Lower bounds from smaller clusters, for charges (+2, +1, −1, −1) of masses (10, 10, 10, 1)

Four point charges move in continuous three-dimensional space, with H = Σ pᵢ²/2mᵢ + Σᵢ<ⱼ qᵢqⱼ/rᵢⱼ and ħ = 1. Particles 1 to 4 have charges +2, +1, −1, −1 and masses 10, 10, 10, 1. E is the bottom of the spectrum, at zero total momentum. Labels such as 13 name groups of particles. Bound E by splitting H.

Bounds are rounded outwards (lower ones down, upper ones up). Gaps, and percentages of them, come from the printed numbers.

If H is split into pieces, E is at least the sum of their ground energies. An attraction −g/r with kinetic energy νk²/2, where the momentum k is conjugate to the separation, has the ground energy −g²/(2ν). An isolated pair has ν = 1/mᵢ + 1/mⱼ:
attracting pairs | g | ν | energy alone
13 | 2 | 0.2 | −10
14 | 2 | 1.1 | −20/11
23 | 1 | 0.2 | −2.5
24 | 1 | 1.1 | −5/11

Drop the repulsions (12, 34) and divide each particle's kinetic energy equally among its attractions. Rounded down, the pairs get ν₁₃ = ν₂₃ = 0.1; ν₁₄ = ν₂₄ = 0.55, so E ≥ −½[4/0.1 + 4/0.55 + 1/0.1 + 1/0.55] ≥ −29.546. Better, particle 1 gives all to 13; 2 gives all to 23; 3 gives all to 13; 4 gives 0.67 to 14 and 0.33 to 24. Then ν₁₃ = 0.2; ν₁₄ = 0.67; ν₂₃ = 0.1; ν₂₄ = 0.33, and E ≥ −½[4/0.2 + 4/0.67 + 1/0.1 + 1/0.33] ≥ −19.501.

At zero total momentum p₁ can be eliminated, and any combination Σcₙpₙ with cⱼ − cᵢ = 1 (and c₁ = 0) is conjugate to the separation of i and j. A semidefinite program picks
k₁₃ = 0.602p₂ + p₃ + 0.442p₄, ν₁₃ = 0.1958
k₁₄ = 0.074p₂ + 0.03p₃ + p₄, ν₁₄ = 0.753
k₂₃ = −0.856p₂ + 0.144p₃ − 0.237p₄, ν₂₃ = 0.1627
k₂₄ = −0.12p₂ − 0.01p₃ + 0.88p₄, ν₂₄ = 0.386
To three decimals, Σνk² is 0.2p₂² + 0.2p₃² + 1.099p₄² + 0.2p₂·p₃ + 0.2p₂·p₄ + 0.2p₃·p₄, and twice the kinetic energy is 0.2p₂² + 0.2p₃² + 1.1p₄² + 0.2p₂·p₃ + 0.2p₂·p₄ + 0.2p₃·p₄. Unrounded, the latter minus the former is positive semidefinite. So E ≥ −½[4/0.1958 + 4/0.753 + 1/0.1627 + 1/0.386] ≥ −17.240.

A triple can also keep part of a repulsion. Each takes a positive part of the kinetic form, which fixes its three ν (rounded here, with their shares of the isolated values; the rest of each is spent in triples that lack that pair). Its energy is at least inf (hφ)/φ for its Hamiltonian h and any φ > 0 (Barta). Here log φ is a polynomial of 255 terms in compactified distances, and Bernstein expansions verify the infimum. With optimized shares:
134: potential −0.88/r₁₃ − 1.02/r₁₄ + 1/r₃₄, with ν₁₃ = 0.08789 (44%), ν₁₄ = 0.14937 (14%), ν₃₄ = 0.09285 (8.4%). Its pair 13 alone would have −4.406, and the triple is above −4.4238.
123: potential −1.12/r₁₃ − 1/r₂₃ + 0.98/r₁₂, with ν₁₃ = 0.1121 (56%), ν₂₃ = 0.1441 (72%), ν₁₂ = 0.0853 (43%). Its pair 13 alone would have −5.595, and the triple is above −5.6211.
124: potential −0.98/r₁₄ − 1/r₂₄ + 1.02/r₁₂, with ν₁₄ = 0.9337 (85%), ν₂₄ = 1.0381 (94%), ν₁₂ = 0.0379 (19%). Its pair 14 alone would have −0.5143, and the triple is above −0.5637.
No attraction goes to 234. So E ≥ −4.4238 − 5.6211 − 0.5637 ≥ −10.609.

From above, 200 correlated Gaussians give E ≤ −10.523, in ball arithmetic. Relative to that energy:
pieces | E ≥ | gap | seconds
pairs, equal shares | −29.546 | 181% | –
pairs, tuned shares | −19.501 | 85% | –
pairs, mixed momenta | −17.240 | 64% | 0.03
triples | −10.609 | 0.82% | 84
Thus −10.609 ≤ E ≤ −10.523, from the row for triples. Triples close 99% of the gap that pairs leave.

The rest is uncertified. The triples' own trial energies add up to −10.564, so up to about 52% of their gap comes from bounding them, and the rest from the splitting. With the repulsions dropped, the best triples would give about −17.0. In the Gaussian state the repulsion is 0.760 (12) and 0.773 (34), or 23% of the pairs' gap of 6.717. Each triple's mean in that state exceeds its bound. The last column is the loss, relative to |E|, of the best splitting without that triple and its copies.
triple | mean | excess, over all copies | loss without it
134 | −4.3893 | 0.0345 | 13%
123 | −5.5829 | 0.0382 | 29%
124 | −0.5516 | 0.0121 | 8.0%

The relaxations' optimal ⟨1/r⟩, beside the Gaussian state's:
pairs | coupling | pairs' optimum | triples' optimum | Gaussians
12 | +2 | dropped | 0.43 | 0.380
13 | −2 | 10.2 | 9.9 | 9.99
14 | −2 | 2.66 | 0.87 | 0.784
23 | −1 | 6.15 | 0.48 | 0.380
24 | −1 | 2.59 | 0.71 | 0.648
34 | +1 | dropped | 0.82 | 0.773